Temple–Kato bounds from the top down for a cosine potential between two walls

(a) A particle on 0 < θ < π, with ψ = 0 at both ends, has H = −d²/dθ² + V with V = (1/2) cos 2θ − cos 4θ (ħ²/2m = 1). E₀ < E₁ < … are its levels. Starting from a crude lower bound on E₂, enclose E₁ and then E₀.
(b) As in (a), with V = cos 2θ − cos 4θ.

Bounds are rounded outwards (lower ones down, upper ones up), and energy variances are rounded up. Gaps and percentages come from the rounded numbers as printed.

(a) Writing ψ = f(θ) sin θ turns H into −∇² + V on f, where ∇²f = f″ + 2f′ cot θ, with weight sin²θ, and V gains the constant 1. With c = cos θ ∈ [−1, 1] and the constant 1 included, V = −8c⁴ + 9c² − 1/2.

Without V, level n is n(n + 2). Since
  V + 1/2 = 9c² − 8c⁴ = c²(9 − 8c²) ≥ 0
min–max gives E₂ ≥ 8 − 1/2 = 15/2.

Write η for a state's mean energy and σ² for its variance. For χ = c, (H − 4)χ = −8c⁵ + 9c³ − 3c/2. Averaging over the normalized measure, ⟨cⁿ⁺²⟩/⟨cⁿ⟩ = (n + 1)/(n + 4) and odd moments vanish, so ⟨c²⟩ = 1/4, ⟨c⁴⟩ = 1/8, ⟨c⁶⟩ = 5/64, ⟨c⁸⟩ = 7/128 and ⟨c¹⁰⟩ = 21/512. Then
  ‖χ‖² = ⟨c²⟩ = 1/4
  (χ, (H − 4)χ) = ⟨−8c⁶ + 9c⁴ − 3c²/2⟩ = −5/8 + 9/8 − 3/8 = 1/8
  ‖(H − 4)χ‖² = ⟨64c¹⁰ − 144c⁸ + 105c⁶ − 27c⁴ + 9c²/4⟩ = 21/8 − 63/8 + 525/64 − 27/8 + 9/16 = 9/64
so η₁ = 4 + (1/8)/(1/4) = 9/2 and σ₁² = (9/64)/(1/4) − (1/2)² = 5/16. As (H − E₁)(H − 15/2) ≥ 0, E₁ ≥ 9/2 − (5/16)/(15/2 − 9/2) = 211/48 > 4.395.

Now E₁ ≥ 13/3 serves in Temple's inequality for the lowest level. For f = 1 − c²/2, (H − 1)f = 4c⁶ − 25c⁴/2 + 23c²/4 − 1/2. With ⟨c¹²⟩ = 33/1024 as well,
  ‖f‖² = ⟨c⁴/4 − c² + 1⟩ = 1/32 − 1/4 + 1 = 25/32
  (f, (H − 1)f) = ⟨−2c⁸ + 41c⁶/4 − 123c⁴/8 + 6c² − 1/2⟩ = −7/64 + 205/256 − 123/64 + 3/2 − 1/2 = −59/256
  ‖(H − 1)f‖² = ⟨16c¹² − 100c¹⁰ + 809c⁸/4 − 591c⁶/4 + 729c⁴/16 − 23c²/4 + 1/4⟩ = 33/64 − 525/128 + 5663/512 − 2955/256 + 729/128 − 23/16 + 1/4 = 225/512
so η = 1 + (−59/256)/(25/32) = 141/200 and σ² = (225/512)/(25/32) − (59/200)² < 0.476. Thus E₀ ≥ 141/200 − 0.476/(13/3 − 141/200) = 35691/62200 > 0.573.

Since E₀ ≤ 141/200, also (H − 141/200)(H − E₁) ≥ 0, and χ gives Kato's E₁ ≤ 9/2 + (5/16)/(9/2 − 141/200) = 3478/759 < 4.583.

So 0.573 ≤ E₀ ≤ 0.705, a gap of 6.1% of the zero-point energy (2.17). Numerically (uncertified) E₀ ≈ 0.6712. On the same scale the lower bound misses it by 4.5%, and the upper by 1.6%. The interval 4.395 ≤ E₁ ≤ 4.583, around the numerical 4.4865, is 4.9% of the numerical spacing.

(b) With c = cos θ ∈ [−1, 1] and the constant 1 included, V = −8c⁴ + 10c² − 1.

Without V, level n is n(n + 2). Since
  V + 1 = 10c² − 8c⁴ = c²(10 − 8c²) ≥ 0
min–max gives E₂ ≥ 8 − 1 = 7.

For χ = c − c³/5, (H − 4)χ = 8c⁷/5 − 10c⁵ + 8c³ − 4c/5. Averaging over the normalized measure, ⟨cⁿ⁺²⟩/⟨cⁿ⟩ = (n + 1)/(n + 4) and odd moments vanish, so ⟨c²⟩ = 1/4, ⟨c⁴⟩ = 1/8, ⟨c⁶⟩ = 5/64, ⟨c⁸⟩ = 7/128, ⟨c¹⁰⟩ = 21/512, ⟨c¹²⟩ = 33/1024 and ⟨c¹⁴⟩ = 429/16384. Then
  ‖χ‖² = ⟨c⁶/25 − 2c⁴/5 + c²⟩ = 1/320 − 1/20 + 1/4 = 13/64
  (χ, (H − 4)χ) = ⟨−8c¹⁰/25 + 18c⁸/5 − 58c⁶/5 + 204c⁴/25 − 4c²/5⟩ = −21/1600 + 63/320 − 29/32 + 51/50 − 1/5 = 39/400
  ‖(H − 4)χ‖² = ⟨64c¹⁴/25 − 32c¹² + 628c¹⁰/5 − 4064c⁸/25 + 80c⁶ − 64c⁴/5 + 16c²/25⟩ = 429/6400 − 33/32 + 3297/640 − 889/100 + 25/4 − 8/5 + 4/25 = 687/6400
so η₁ = 4 + (39/400)/(13/64) = 112/25 and σ₁² = (687/6400)/(13/64) − (12/25)² < 0.299. As (H − E₁)(H − 7) ≥ 0, E₁ ≥ 112/25 − 0.299/(7 − 112/25) = 54953/12600 > 4.36134.

Now E₁ ≥ 13/3 serves in Temple's inequality for the lowest level. For f = 1 − 2c²/3 + c⁴/3, Hf = −8c⁸/3 + 26c⁶/3 − 7c⁴ + 4c²/3 + 1/3. With ⟨c¹⁶⟩ = 715/32768 as well,
  ‖f‖² = ⟨c⁸/9 − 4c⁶/9 + 10c⁴/9 − 4c²/3 + 1⟩ = 7/1152 − 5/144 + 5/36 − 1/3 + 1 = 895/1152
  (f, Hf) = ⟨−8c¹²/9 + 14c¹⁰/3 − 97c⁸/9 + 124c⁶/9 − 70c⁴/9 + 10c²/9 + 1/3⟩ = −11/384 + 49/256 − 679/1152 + 155/144 − 35/36 + 5/18 + 1/3 = 665/2304
  ‖Hf‖² = ⟨64c¹⁶/9 − 416c¹⁴/9 + 1012c¹²/9 − 1156c¹⁰/9 + 211c⁸/3 − 116c⁶/9 − 26c⁴/9 + 8c²/9 + 1/9⟩ = 715/4608 − 1859/1536 + 2783/768 − 2023/384 + 1477/384 − 145/144 − 13/36 + 2/9 + 1/9 = 43/384
so η = (665/2304)/(895/1152) = 133/358 and σ² = (43/384)/(895/1152) − (133/358)² < 0.00612. Thus E₀ ≥ 133/358 − 0.00612/(13/3 − 133/358) > 0.36996.

Since E₀ ≤ 133/358, also (H − 133/358)(H − E₁) ≥ 0, and χ gives Kato's E₁ ≤ 112/25 + 0.299/(112/25 − 133/358) < 4.55278.

So 0.36996 ≤ E₀ ≤ 0.37151, a gap of 0.065% of the zero-point energy (2.37). Numerically (uncertified) E₀ ≈ 0.371350. On the same scale the lower bound misses it by 0.059%, and the upper by 0.0068%. The interval 4.36134 ≤ E₁ ≤ 4.55278, around the numerical 4.469664, is 4.7% of the numerical spacing.